Cutting an acyclic C₁₂H₁₄ dication into fragments: lower bounds in the Hubbard model

The neutral parent is C₁₂H₁₄, with the SMILES C=CC=CC=CC(C=C)=CC=C. Its 12 carbons, numbered in that order, have one π orbital each, and the 11 bonds are 1–2–…–9, 10–11–12 and 7–10. The Hamiltonian is H = −t Σ hᵢⱼ + U Σ nᵢ↑nᵢ↓, where hᵢⱼ = Σσ (c†ᵢσ cⱼσ + h.c.) hops along a bond. Here t = 1 and U = 8, so energies are in units of t.

We bound E₀, the lowest energy of this finite lattice model with 10 π electrons, using interacting pieces of at most five atoms.

Bounds are rounded outwards (lower ones down, upper ones up). Gaps and percentages come from the printed numbers.

From above, the best determinant found, with Sᶻ = 1, gives −4.693 and a Lanczos vector of spin 0 over 627,264 determinants gives E₀ ≤ −6.563, with a hopping energy of −8.95. For a lower bound, put xᵢ = nᵢ − 1 and qᵢ = xᵢ²/2. Since Σxᵢ = −2, the on-site terms equal 8Σqᵢ − 8, and any multiple μ(Σxᵢ + 2) can be subtracted. If H is cut into pieces, E₀ is at least the sum of their lowest eigenvalues, each taken over all electron numbers N and spins S (Anderson's bound).

Start with the bonds. Each term is shared equally among those of the 11 pieces that contain it. Here μ = −3.6, which leaves a constant of −0.8. Like pieces share a row.

piece | how many | N, S | energy ≥
−h₁₂ + 8q₁ + 4q₂ + 3.6x₁ + 1.8x₂ | 3 | 1, 1/2 | −0.705
−h₂₃ + 4(q₂ + q₃) + 1.8(x₂ + x₃) | 5 | 2, 0 | −0.829
−h₆₇ + 4q₆ + (8/3)q₇ + 1.8x₆ + 1.2x₇ | 3 | 2, 0 | −0.953

So E₀ ≥ −0.8 − 3×0.705 − 5×0.829 − 3×0.953 = −9.919. The pieces' ground states disagree: ⟨q₂⟩ is 0.073 in {2, 3} but 0.275 in {1, 2} (the trial state has 0.116). Moving a little of a term to the piece where it contributes the higher energy raises the sum.

The next table tunes the shares, then adds a free-electron piece that spans the whole graph (its minimum is −Σ|one-electron levels|), and then lets overlapping pieces trade terms Sᵢ·Sⱼ, xᵢxⱼ and longer hops that cancel in the sum. Each entry has its own tuned μ. A piece that lies inside a larger one is dropped.

pieces | how many | atoms in each | equal | tuned | free piece | trades | gap/hopping energy | seconds
bonds | 11 | 2 | −9.898 | −9.728 | −9.457 | −9.457 | 32% | 1.6
stars (an atom and its neighbours) | 9 | 3–4 | −8.034 | −7.475 | −7.475 | −7.463 | 10% | 3.1
connected triples | 11 | 3 | −8.288 | −7.726 | −7.726 | −7.674 | 12% | 3.3
connected sets of four | 12 | 4 | −8.013 | −7.128 | −7.128 | −7.083 | 5.8% | 8.5
bonds with all their neighbours | 8 | 4–5 | −7.895 | −7.041 | −7.041 | −6.973 | 4.6% | 8.2

For the bonds with all their neighbours, the three steps remove 64%, 0% and 5% of the equal shares' gap.

Here is a whole certificate on the bonds with all their neighbours, with the shares from the column “tuned” rounded. Here μ = −2.8, which leaves a constant of −2.4. Two pieces are left with no terms. A piece's slack is its mean in the trial state less its bound.

piece | copies | N, S | energy ≥ | slack
−(h₁₂ + h₂₃) − 0.5h₃₄ + 8(q₁ + q₂) + 6.25q₃ + 1.95q₄ + 2.8(x₁ + x₂) + 2.25x₃ + 0.7x₄ | 1 | 3, 1/2 | −0.989 | 0.046
−0.5h₃₄ − 0.85h₄₅ − 0.55h₅₆ + 1.75q₃ + 5.5q₄ + 5.75q₅ + 2.15q₆ + 0.55x₃ + 1.9x₄ + 1.95x₅ + 0.75x₆ | 1 | 3, 1/2 | −0.832 | 0.134
−0.15h₄₅ − 0.25h₅₆ − 0.1h₆₇ + 0.55q₄ + 1.6(q₅ + q₆) + 0.25q₇ + 0.2x₄ + 0.55x₅ + 0.6x₆ + 0.05x₇ | 1 | 3, 1/2 | −0.232 | 0.055
−0.2(h₅₆ + h₇₈) − 0.4h₆₇ − 0.25h₇,₁₀ + 0.65q₅ + 2.7q₆ + 2.4q₇ + 0.3q₈ + 0.75q₁₀ + 0.3(x₅ + x₁₀) + 1.05x₆ + 0.95x₇ + 0.1x₈ | 1 | 4, 0 | −0.566 | 0.098
−0.5h₆₇ − 0.8h₇₈ − 0.4h₇,₁₀ − h₈₉ + 1.55q₆ + 4.45q₇ + 7.7q₈ + 8q₉ + 1.3q₁₀ + 0.4x₆ + 1.5x₇ + 2.7x₈ + 2.8x₉ + 0.3x₁₀ | 1 | 4, 0 | −1.099 | 0.110
−0.35h₇,₁₀ − (h₁₀,₁₁ + h₁₁,₁₂) + 0.9q₇ + 5.95q₁₀ + 8(q₁₁ + q₁₂) + 0.3x₇ + 2.2x₁₀ + 2.8(x₁₁ + x₁₂) | 1 | 3, 1/2 | −0.944 | 0.056

So E₀ ≥ −2.4 − 0.989 − 0.832 − 0.232 − 0.566 − 1.099 − 0.944 = −7.062. The slacks add up to 0.499, which is this certificate's gap, and 27% of that lies in the piece on {3, 4, 5, 6}. The best entry in the table of all the cuts gives −6.973 ≤ E₀ ≤ −6.563.